Lower bounds from spin-reflection positivity for a C₁₂H₁₂ hydrocarbon with one octagon in the Pariser–Parr–Pople model

The molecule is C₁₂H₁₂, with the SMILES C=CC1=CC=CC(C=C)=CC=C1. Its 12 carbons, numbered in that order, have one π orbital each, and the 12 bonds are 1–2–…–9, 10–11–12, 3–12 and 7–10. The Hamiltonian is H = −t Σ hᵢⱼ + U Σ nᵢ↑nᵢ↓ + Σ Vᵢⱼ(nᵢ − 1)(nⱼ − 1), where hᵢⱼ = Σσ (c†ᵢσ cⱼσ + h.c.) hops along a bond. Here t = 2.4 eV and U = 11.26 eV. The geometry is idealized as flat, with bonds of 1.4 Å, regular rings, radial bonds from the rings and 120° angles in the chains; 1–2–3–4 and 10–7–8–9 are trans. The last sum has each pair of atoms once. At r Å apart, Vᵢⱼ is Ohno's form U/√(1 + (Ur/14.4)²) rounded to 0.01 eV, which at the shortest distances gives 7.59 eV at 1.40 Å, 5.42 eV at 2.33 Å and 5.25 eV at 2.425 Å.

E(M) is the lowest energy of this finite lattice model with 12 π electrons and Sᶻ = M, that is, with total spin at least M. We certify these energies and the spin gap.

Bounds are rounded outwards (lower ones down, upper ones up), unless marked ≈. Differences and percentages come from the printed numbers.

Atoms 1, 3, 5, 7, 9 and 11 form one sublattice, against six in the other, and we start from half the difference, M = 0. Exchange particles and holes for the down spins, with a sign on one sublattice. A state becomes a 924×924 matrix W, indexed by the occupations a of six up electrons and b of six down holes. H acts as L(W) = TW + WT + D∘W, where T is the spinless hopping, ∘ multiplies entries, and D(a, b) = ½Σᵢⱼ Vᵢⱼ(aᵢ − bᵢ)(aⱼ − bⱼ) with Vᵢᵢ = 11.26 eV. Moving one electron from atom 1 to 2 costs D = 11.26 − 7.59 = 3.67 eV. The matrix V has no eigenvalue below 1.71 eV, so the cross term −a·Vb is minus a Gram matrix.

Replacing a Hermitian W by |W| can't raise that term and changes no other, so some lowest state has W₀ ⪰ 0 (Lieb). If W ≻ 0 and L(W) ⪰ eW, then E(0) tr(W₀W) = tr(W₀L(W)) ≥ e tr(W₀W). This matrix form of Barta's bound needs only 924×924 factorizations for 853,776 amplitudes. The Hückel levels are ±5.221, ±4.435, ±3.394, ±2.702, ±1.837 and 0 (twice) eV. W = 1 has L(W) = 2T, so the lowest six give e ≈ 2×(−17.589) = −35.178 eV. The best determinant found gives −23.65404 eV and a converged Lanczos vector −25.21508 eV. Errors below are measured from the latter, as shares of the correlation energy between the two, 1.56104 eV.

The matrix exp(−βT) is a projected spin-density-wave state, and multiplying its entries by exp(−gD), a Jastrow factor, keeps it positive (β and g are in 1/eV). With tr W² = 1 and δ = 10⁻⁷ added to the diagonal, the largest e and the Rayleigh quotient bracket E(0) (a dash is below −100):

β | g = 0 | g = 0.02 | g = 0.05 | g = 0.07 | g = 0.1
0.3 | [−34.7, −23.0] | [−27.8, −22.7] | [−27.1, −22.0] | [−27.4, −21.5] | [−28.0, −20.4]
0.5 | [–, −24.0] | [−72, −24.38] | [−29.4, −24.51] | [−26.19, −24.39] | [−26.8, −23.9]
0.7 | [–, −23.6] | [–, −24.30] | [−44, −24.83] | [−29.2, −24.94] | [−26.8, −24.81]
1.5 | [–, −22.7] | [–, −23.6] | [−74, −24.56] | [−54, −24.90] | [−41, −25.05]
3 | [–, −22.5] | [–, −23.5] | [–, −24.46] | [−97, −24.82] | [–, −25.01]
10 | [–, −22.5] | [–, −23.5] | [–, −24.45] | [−99, −24.82] | [–, −25.01]

The best lower bound here, at β = 0.5 and g = 0.07, errs by 62%, and the best upper bound, at β = 1.5 and g = 0.1, by 11%. The latter state's own lower bound is worse than that of W = 1. Lanczos vectors grown from W = 1 needn't be positive, so δ is tuned for their lower bounds.

steps | least eigenvalue of W | δ | E(0) ≥ | error | E(0) ≤ | error
4 | −0.03 | 0.1 | −30.13 | 315% | −20.100 | 328%
8 | −0.007 | 0.1 | −26.91 | 109% | −24.740 | 30%
12 | −0.003 | 0.03 | −27.70 | 159% | −25.178 | 2.4%
16 | −5×10⁻⁴ | 0.003 | −26.36 | 73% | −25.2127 | 0.15%
24 | −9×10⁻⁵ | 0.001 | −25.50 | 18% | −25.21487 | 0.013%
32 | −2×10⁻⁵ | 10⁻⁴ | −25.281 | 4.2% | −25.21507 | 0.00064%

After 94 Lanczos steps, W's eigenvalues begin 0.672, 0.618, 0.144, 0.142 and 0.125, and four of the 924 are below 10⁻⁷. With δ = 10⁻⁹ it proves −25.21509 ≤ E(0) ≤ −25.21508 eV, in 6.9 s. Other sectors go the same way.

M | size of W | free electrons | E(M) ≥ | E(M) ≤ | E(M) − E(M − 1)
0 | 924 | −35.178 | −25.2151 | −25.2150 | –
1 | 792 | −35.178 | −24.8063 | −24.8062 | [0.4087, 0.4089]
2 | 495 | −31.504 | −22.0004 | −22.0003 | [2.8058, 2.8060]
3 | 220 | −26.100 | −18.1908 | −18.1907 | [3.8095, 3.8097]
4 | 66 | −19.312 | −13.4033 | −13.4032 | [4.7874, 4.7876]
5 | 12 | −10.442 | −6.8512 | −6.8511 | [6.5520, 6.5522]
6 | 1 | 0.000 | 0.0000 | 0.0000 | [6.8511, 6.8512]

So the ground state is a singlet, and the lowest state of higher spin is 0.4087 to 0.4089 eV above it, against 0.000 eV for free electrons.